Two-sided bounds on the π ionization energies of 3-chlorophenol

3-Chlorophenol, C₆H₅ClO, is the planar ring C(OH)–CH–C(Cl)–CH–CH–CH, numbered 1 to 6 in that order, with O7 on C1 and Cl8 on C3. The ring atoms lie on a circle in the yz plane, with z pointing from its centre to C1 and numbers increasing from +z towards +y, and outside bonds are radial (120° angles within substituents, O–H turned towards the next ring atom). It has C1–C2 = 1.41, C2–C3 = 1.40, C3–C4 = 1.40, C4–C5 = 1.40, C5–C6 = 1.40, C6–C1 = 1.40, C1–O7 = 1.35, C3–Cl8 = 1.75, O–H = 0.97 and C–H = 1.09 Å. Ĥ is the Coulomb Hamiltonian of 10 π electrons (56 more are frozen) in 8 orbitals: π₁² π₂² π₃² π₄² π₅² of Hartree–Fock (RHF) in cc-pVDZ, and the 3 virtual π combinations closest to the STO-3G space. Its rounded integrals define a finite-basis problem, not the continuum one. Energies are in eV, with totals counted from E(RHF) = −764.502 Eh. The Fock levels are π₁ −16.34 (60% on O7), π₂ −14.37 (38% on Cl8), π₃ −12.42 (47% on Cl8), π₄ −9.37 (35% on C2), π₅ −8.72 (31% on C4), π₆ 5.88 (28% on C3), π₇ 6.28 (35% on C1) and π₈ 12.13 (18% each on C1 and C6). Percentages are uncertified weights of orbitals on atoms and, below, of vectors in excitations i → a of the RHF determinant (only the largest are listed).

ψ is the lowest of 1176 ¹A′ states (in Cs). Bound the vertical ionization energies I₁ ≤ I₂ ≤ …, counted within each symmetry, to ²A″ states of C₆H₅ClO⁺ in the same orbitals, with trial spaces of up to n + 1 holes and n particles (1h, 2h1p, …) and sharp floors under higher levels. Bounds are rounded outwards. Widths are taken from the printed bounds; other table entries, intermediate steps and diagnostics use unrounded values.

As exceptions, the intervals for I + ε and comparisons between bounds come from the printed numbers. In the tables, the Ritz value θ₁ is an upper bound, and so is rounded up.

A converged Temple bound fixes ψ's energy at −1.8118. Counted from there, Ritz values θ_j are upper bounds on I_j. Let W be the Gram matrix of their residuals, with W₁₁ = σ₁². Let β_m be level m + 1, rounded down after an untimed diagonalization and proved by a Cholesky factorization, so that I_(m+1) ≥ β_m. If θ_m < β_m, the eigenvalues of the m×m matrix θ_j δ_jk − W_jk/√((β_m − θ_j)(β_m − θ_k)) are lower bounds on I₁ to I_m (Lehmann; Temple for m = 1).

²A″ has 2352 states, beginning with 90% π₅ hole, 90% π₄ hole, 77% π₃ hole and 73% π₂ hole, and β₁ = 9.31, β₂ = 11.66 and β₃ = 13.49. The bare π₅ hole has θ = 8.719 + 1.812, and 30% of its variance is from 2h1p terms; its largest part is 10% π₄² π₅ → π₆². At 3h2p, θ₁ = 8.755, θ₂ = 9.393, W₁₁ = 3.088, W₂₂ = 2.960 and |W₁₂| = 0.02631. Temple gives I₁ ≥ 8.755 − 3.088/(9.31 − 8.755) > 3.18. For m = 2 the diagonal is 8.755 − 3.088/2.905 = 7.69 and 9.393 − 2.960/2.267 = 8.09, and the coupling 0.02631/√(2.905×2.267) = 0.0103, so I₁ ≥ 7.69 and I₂ ≥ 8.08.
space | size | ms | θ₁ | σ₁ | I₁ ≥ (m = 1) | I₁ ≥ (m = 2) | I₁ ≥ (m = 3) | I₂ without β₁ | I₃ without β₂
1h | 5 | 25 | 10.54 | 6.07 | – | −65.54 | – | [−22.07, 11.19] | ≤ 14.24
2h1p | 80 | 28 | 9.79 | 5.08 | – | −9.83 | −57.04 | [2.19, 10.41] | [2.81, 13.07]
3h2p | 470 | 49 | 8.76 | 1.76 | 3.18 | 7.69 | 8.09 | [8.64, 9.40] | [9.28, 11.79]
4h3p | 1280 | 450 | 8.70 | 1.05 | 6.89 | 8.32 | 8.46 | [9.08, 9.34] | [10.73, 11.71]
5h4p | 2027 | 1900 | 8.6758 | 0.176 | 8.6268 | 8.6653 | 8.6693 | [9.3100, 9.3151] | [11.638, 11.664]
6h5p | 2312 | 3000 | 8.6754 | 0.0777 | 8.6658 | 8.6733 | 8.6740 | [9.3137, 9.3148] | [11.6537, 11.6629]
At 3h2p, m = 3 is 8.3 times as tight as Temple.

The best bounds, including those from β, compare with Koopmans' theorem (ε is the Fock level, as rounded) as follows, for the distinct tabulated levels enclosed to within 2 eV:
state | largest part | I | width/I | Koopmans' −ε | I + ε
1 ²A″ | 90% π₅ hole | [8.6740, 8.6754] | 0.016% | 8.72 | [−0.0460, −0.0446]
2 ²A″ | 90% π₄ hole | [9.3137, 9.3148] | 0.012% | 9.37 | [−0.0563, −0.0552]
3 ²A″ | 77% π₃ hole | [11.66, 11.6629] | 0.025% | 12.42 | [−0.7600, −0.7571]